A waveguide of width 3 with one bulge

x | 0 | 2 | 8 | 9 | 13 | 15 | 16 | 20
ceiling | 3 | −1 | −1 | 2 | −2 | −4 | −4 | −4
floor | 0 | −2 | −4 | −4 | −5 | −6 | −5 | −7

Two hard walls run straight between these heights, and level beyond them. Bound the eigenvalues λₙ of −∇² below the continuum.

Bounds are rounded outwards (lower ones down, upper ones up). Gaps and percentages come from the printed numbers.

The continuum's edge is π²/9 = 1.096623. A cross-section of width w costs at least V = π²/w², so the lowest level of −f″ + Vf is a lower bound. Trial states f(x) times the local transverse ground state instead see W = V + (π²(a² + ab + b²)/3 + (a − b)²/4)/w², where a and b are the floor's and ceiling's slopes. So every level of −f″ + Wf is an upper bound (Born–Huang).

x | w | a, b | Ww²
0 to 2 | 3 to 1 | −1, −2 | 10π²/3 + 1/4 = 33.15
2 to 8 | 1 to 3 | −1/3, 0 | 28π²/27 + 1/36 = 10.26
8 to 9 | 3 to 6 | 0, 3 | 4π² + 9/4 = 41.73
9 to 13 | 6 to 3 | −1/4, −1 | 23π²/16 + 9/64 = 14.33
13 to 15 | 3 to 2 | −1/2, −1 | 19π²/12 + 1/16 = 15.69
15 to 16 | 2 to 1 | 1, 0 | 4π²/3 + 1/4 = 13.41
16 to 20 | 1 to 3 | −1/2, 0 | 13π²/12 + 1/16 = 10.75

At the energy edge − κ², the solution that decays on the left starts with f′/f = κ. By Sturm, a level lies lower exactly if f has a node or ends with f′/f < −κ. In unit steps, integrate with each step's least V at κ = 0.74, and with its largest W at κ = 0. The integration carries unrounded values.

to x | w there | least V | f′/f | largest W | f′/f
1 | 2 | 1.097 | 0.740 | 8.287 | 2.657
2 | 1 | 2.467 | 1.333 | 33.149 | 5.7
3 | 4/3 | 5.552 | 2.224 | 10.263 | 3.032
4 | 5/3 | 3.553 | 1.747 | 5.773 | 2.172
5 | 2 | 2.467 | 1.405 | 3.695 | 1.631
6 | 7/3 | 1.813 | 1.151 | 2.566 | 1.244
7 | 8/3 | 1.388 | 0.950 | 1.885 | 0.940
8 | 3 | 1.097 | 0.783 | 1.443 | 0.678
9 | 6 | 0.274 | 0.257 | 4.636 | 1.841
10 | 21/4 | 0.274 | −0.036 | 0.520 | 0.339
11 | 9/2 | 0.358 | −0.249 | 0.708 | −0.079
12 | 15/4 | 0.487 | −0.419 | 1.019 | −0.173
13 | 3 | 0.702 | −0.454 | 1.592 | 0.299
14 | 5/2 | 1.097 | 0.019 | 2.510 | 1.064
15 | 2 | 1.579 | 0.787 | 3.922 | 1.655
16 | 1 | 2.467 | 1.338 | 13.409 | 3.507
17 | 3/2 | 4.386 | 1.944 | 10.755 | 3.108
18 | 2 | 2.467 | 1.415 | 4.780 | 1.939
19 | 5/2 | 1.579 | 1.060 | 2.689 | 1.305
20 | 3 | 1.097 | 0.802 | 1.721 | 0.874

The first ends above −0.74 with no node, so no level is below 0.5490. The second fails to show binding. These and finer steps give these levels, where with V only the first is a bound:

step | levels with V | with W
1 | 0.5614 | unbound
1/4 | 0.6238 | 1.0336
1/32 | 0.6476 | 0.9905

Cutting off a lead 1.5 widths down with a Robin wall of coefficient κ leaves a tail that costs at least its threshold minus κ². So λₙ is at least the smaller of that and the cut region's n-th level, which finite elements bound by Lehmann–Goerisch. The same functions, with tails that decay at the rate κ, give upper bounds. Binding is the edge minus the upper bound.

n | κ | lower | upper | binding/edge | gap/binding
1 | 0.525 | 0.820845 | 0.820866 | 25.1% | 0.0076%

Neumann cuts at x = 0 and 20 leave level 2 at or above 1.500, so exactly one level lies below the edge. Of the binding energy of λ₁, in steps of 1/32, V gives 163%, and W gives 38%.